The anatomy of a DQG certificate for the bromomethyl radical (H₂CBr) with C–H1 at 1.6 Å, (13e, 10o)

The model geometry is planar C2v, with these bond lengths in Å: C–Br 1.84; each C–H 1.09. Angle: H1–C–H2 124°. From there C–H1 is set to 1.6 Å, the pieces moving rigidly. H is the Coulomb Hamiltonian of 13 electrons in the 10 natural orbitals of a ²A″ CASSCF/cc-pVDZ solution, with 15 inner orbitals (11 a′, 4 a″) kept full. This finite model is defined by its integrals in double precision, and its lower bounds say nothing about the continuum.

Orbitals (Cs labels; main atomic weights):
1 (a′): Br 4s
2 (a′): Br 4p
3 (a″): Br 4pπ
4 (a′): σ(C–H2); H2 1s 40%, C 2s 36%
5 (a′): σ(C–Br); Br 4p 55%, C 2p 33%
6 (a′): σ(C–H1); H1 1s 47%, C 2p 38%
7 (a″): C 2pπ
8 (a′): σ*(C–H1); H1 1s 51%, C 2p 25%
9 (a′): σ*(C–Br); C 2p 40%, Br 4p 38%
10 (a′): σ*(C–H2); H2 1s 54%, C 2p 32%

The determinant Φ with occupations |2222221000⟩ and unpaired spins up lies at −2611.2725 hartree. E is H's lowest doublet eigenvalue, in millihartree (mEh) from there, and −E will be called the correlation energy. Which spin and symmetry blocks of the D, Q and G conditions carry the lower bound, and which squares hold its slack?

Energy bounds are rounded outwards (lower ones down, upper ones up). The gaps and percentages that follow come from the printed numbers, except the channels' shares in Φ and Ψ, which are rounded to add up to 100%.

⟨H⟩ is linear in the one- and two-electron density matrices (the moments), so its minimum under conditions that every state obeys is a lower bound, here certified in interval arithmetic. The minimizing moments are called the optimum. With annihilators a, occupations n = a†a and their total N, ⟨B†B⟩ ≥ 0 for any linear combination B of monomials aa (D), a†a† (Q) or a†a (G). The moments are averaged over the doublet (Φ's and Ψ's below, too), and obey the sum rules ⟨S²⟩ = 3/4 and ⟨X(N − 13)⟩ = 0 for X = 1 or a†a. So the 13 electrons form 24 singlet and 54 triplet pairs, and the 7 holes 15/2 and 27/2. The singlet operators are P(p,q) = (a_p↑a_q↓ + a_q↑a_p↓)/√2, P(p,p) = a_p↑a_p↓ and C(p,q) = (a†_p↑a_q↑ + a†_p↓a_q↓)/√2, and the triplets are represented by R(p,q) = a_p↑a_q↑ and M(p,q) = a†_p↑a_q↓. Each condition thus splits into a singlet and a triplet channel, which are matrices with a row for each operator.

Full CI (6,804 ²A″ functions) gives a state Ψ with the leading weights |2222221000⟩ 0.914, |2222201200⟩ 0.035, |2222211100⟩ 0.011, |2222021020⟩ 0.0074, |2220221002⟩ 0.0048, |2212122010⟩ 0.0035 and occupations 1.999, 1.998, 1.994, 1.978, 1.965, 1.908, 1.005, 0.095, 0.036, 0.022. Ψ proves E ≤ −91.9 and is numerically exact, so a lower bound's gap to that is its own slack. DQG gives E ≥ −113.7 in 2.7 s, a gap of 21.8 mEh, or 24% of the correlation energy.

The multipliers found write H − L = Σ w B†B, with L the bound and w ≥ 0 in mEh, up to the sum rules and the spin average. So in Φ the squares add up to −L = 113.7 mEh. These are the largest, with the leading terms of each normalized B (all such details are uncertified).
block | terms of B that annihilate Φ | its other terms | w | ⟨B†B⟩ in Φ | product
G singlet A′ | 0.56 C(5,9) + 0.35 C(10,10) + 0.22 C(3,7) + … | 0.33 C(4,4) + 0.18 C(7,7) − 0.17 C(3,3) − 0.15 C(2,2) − 0.13 C(1,1) + … | 1178 | 0.023 | 27.1
G singlet A′ | 0.59 C(4,10) + 0.36 C(10,10) − 0.25 C(5,10) + … | 0.36 C(4,4) − 0.16 C(6,6) − 0.10 C(5,5) − 0.08 C(7,7) + 0.07 C(10,4) + … | 912 | 0.012 | 10.9
G singlet A′ | 0.47 C(8,8) + 0.44 C(6,8) − 0.27 C(9,9) + … | 0.48 C(6,6) − 0.20 C(5,5) − 0.11 C(4,4) + 0.10 C(8,6) + … | 664 | 0.014 | 9.30
G triplet A′ | 0.56 M(6,8) − 0.37 M(5,9) − 0.34 M(4,10) + … | −0.12 M(8,6) + 0.07 M(7,7) + 0.05 M(9,5) + 0.03 M(10,4) − 0.02 M(8,5) + … | 405 | 0.021 | 8.51
That is 49% of the sum.

In Ψ they add up to the gap, and the bound would be exact if every B annihilated Ψ. These are the largest there.
block | terms of B that annihilate Φ | its other terms | w | ⟨B†B⟩ in Ψ | product
G singlet A″ | 0.51 C(4,7) + 0.37 C(7,9) + 0.37 C(3,5) + … | −0.12 C(8,7) + 0.08 C(7,4) + 0.08 C(9,7) + 0.08 C(7,6) − 0.07 C(10,7) + … | 260 | 0.0092 | 2.39
G singlet A′ | 0.47 C(8,8) + 0.44 C(6,8) − 0.27 C(9,9) + … | 0.48 C(6,6) − 0.20 C(5,5) − 0.11 C(4,4) + 0.10 C(8,6) + … | 664 | 0.0015 | 0.996
G singlet A′ | 0.56 C(5,9) + 0.35 C(10,10) + 0.22 C(3,7) + … | 0.33 C(4,4) + 0.18 C(7,7) − 0.17 C(3,3) − 0.15 C(2,2) − 0.13 C(1,1) + … | 1178 | 0.00086 | 1.01
G singlet A′ | 0.59 C(4,10) + 0.36 C(10,10) − 0.25 C(5,10) + … | 0.36 C(4,4) − 0.16 C(6,6) − 0.10 C(5,5) − 0.08 C(7,7) + 0.07 C(10,4) + … | 912 | 0.0011 | 1.00
That is 25% of the sum.

Each channel's share of those two sums, over all its squares before rounding, and the bound without it:
channel | rows | in Φ | in Ψ | E ≥ without it | factor on the gap
D singlet | 55 | 4% | 4% | −117.1 | ×1.16
D triplet | 45 | < 1% | 2% | −113.9 | ×1.01
Q singlet | 55 | 10% | 14% | −129.9 | ×1.74
Q triplet | 45 | 1% | 8% | −116.4 | ×1.12
G singlet | 100 | 55% | 46% | −396 | ×13.9
G triplet | 100 | 30% | 26% | −123.6 | ×1.45

Without the G singlet, the optimum violates G, for example on orbitals 4 [σ(C–H2)], 5 [σ(C–Br)], 6 [σ(C–H1)], 8 [σ*(C–H1)], 9 [σ*(C–Br)] and 10 [σ*(C–H2)]. Take B₁ = a†₈↑a₆↑, B₂ = a†₅↑a₉↑ and B₃ = a†₄↑a₁₀↑.
rounded mean of | Ψ | optimum
B₁†B₁ = n₆↑(1−n₈↑) = n₆↑ − n₆↑n₈↑ | 0.947 | 0.880
B₂†B₂ = (1−n₅↑)n₉↑ = n₉↑ − n₅↑n₉↑ | 0.014 | 0.089
B₃†B₃ = (1−n₄↑)n₁₀↑ = n₁₀↑ − n₄↑n₁₀↑ | 0.008 | 0.081
B₁†B₂ = a†₆↑a₈↑a†₅↑a₉↑ = −a†₅↑a†₆↑a₉↑a₈↑ | 0.016 | 0.252
B₁†B₃ = a†₆↑a₈↑a†₄↑a₁₀↑ = −a†₄↑a†₆↑a₁₀↑a₈↑ | −0.012 | −0.244
B₂†B₃ = a†₉↑a₅↑a†₄↑a₁₀↑ = −a†₄↑a†₉↑a₁₀↑a₅↑ | −0.004 | 0.015
For B = B₁ − 2B₂ + 2B₃, the last column gives ⟨B†B⟩ = 0.880 + 4×0.089 + 4×0.081 − 4×0.252 − 4×0.244 − 8×0.015 = −0.544, against 0.955 in Ψ.

Without the Q singlet, the optimum violates Q, for example on orbitals 5 [σ(C–Br)] and 7 [C 2pπ]. Take B₁ = a†₅↑a†₅↓ and B₂ = a†₇↑a†₇↓.
rounded mean of | Ψ | optimum
B₁†B₁ = (1−n₅↑)(1−n₅↓) = 1 − n₅↑ − n₅↓ + n₅↑n₅↓ | 0.010 | 0.010
B₂†B₂ = (1−n₇↑)(1−n₇↓) = 1 − n₇↑ − n₇↓ + n₇↑n₇↓ | 0.000 | −0.009
B₁†B₂ = a₅↓a₅↑a†₇↑a†₇↓ = a†₇↑a†₇↓a₅↓a₅↑ | 0.000 | −0.061
The last column's −0.009 for B₂ is already impossible, and the cross term makes it worse. For B = B₁ + B₂, ⟨B†B⟩ = 0.010 − 0.009 − 2×0.061 = −0.121, against 0.010 in Ψ.

Without the G triplet, the optimum violates G, for example on orbitals 5 [σ(C–Br)] and 9 [σ*(C–Br)]. Take B₁ = a†₅↑a₅↓ and B₂ = a†₉↑a₉↓.
rounded mean of | Ψ | optimum
B₁†B₁ = (1−n₅↑)n₅↓ = n₅↓ − n₅↑n₅↓ | 0.0068 | 0.0040
B₂†B₂ = (1−n₉↑)n₉↓ = n₉↓ − n₉↑n₉↓ | 0.0073 | −0.0001
B₁†B₂ = a†₅↓a₅↑a†₉↑a₉↓ = a†₅↓a†₉↑a₉↓a₅↑ | −0.0031 | −0.0051
The last column's −0.0001 for B₂ is already impossible, and the cross term makes it worse. For B = B₁ + B₂, ⟨B†B⟩ = 0.0040 − 0.0001 − 2×0.0051 = −0.0063, against 0.0079 in Ψ.

Without the D singlet, the optimum violates D, for example on orbitals 7 [C 2pπ] and 10 [σ*(C–H2)]. Take B₁ = a₁₀↓a₁₀↑ and B₂ = a₇↓a₇↑.
rounded mean of | Ψ | optimum
B₁†B₁ = n₁₀↑n₁₀↓ | 0.007 | 0.012
B₂†B₂ = n₇↑n₇↓ | 0.005 | 0.004
B₁†B₂ = a†₁₀↑a†₁₀↓a₇↓a₇↑ | 0.000 | −0.038
In the last column the cross term's size exceeds the Cauchy–Schwarz limit √(0.012×0.004) = 0.007. For B = B₁ + B₂, ⟨B†B⟩ = 0.012 + 0.004 − 2×0.038 = −0.060, against 0.012 in Ψ.

Without the Q triplet, the optimum violates Q, for example on orbitals 2 [Br 4p] and 3 [Br 4pπ]. For B = a†₂↑a†₃↑, B†B = (1−n₂↑)(1−n₃↑) = 1 − n₂↑ − n₃↑ + n₂↑n₃↑ has the rounded mean 0.000 in Ψ, but −0.003 in that optimum.

Dropping a single symmetry block of G gives these lower bounds, and factors on the gap.
symmetry | rows | singlet | triplet
A′ | 68 | −392 (×13.8) | −123.5 (×1.45)
A″ | 32 | −116.2 (×1.11) | −113.9 (×1.01)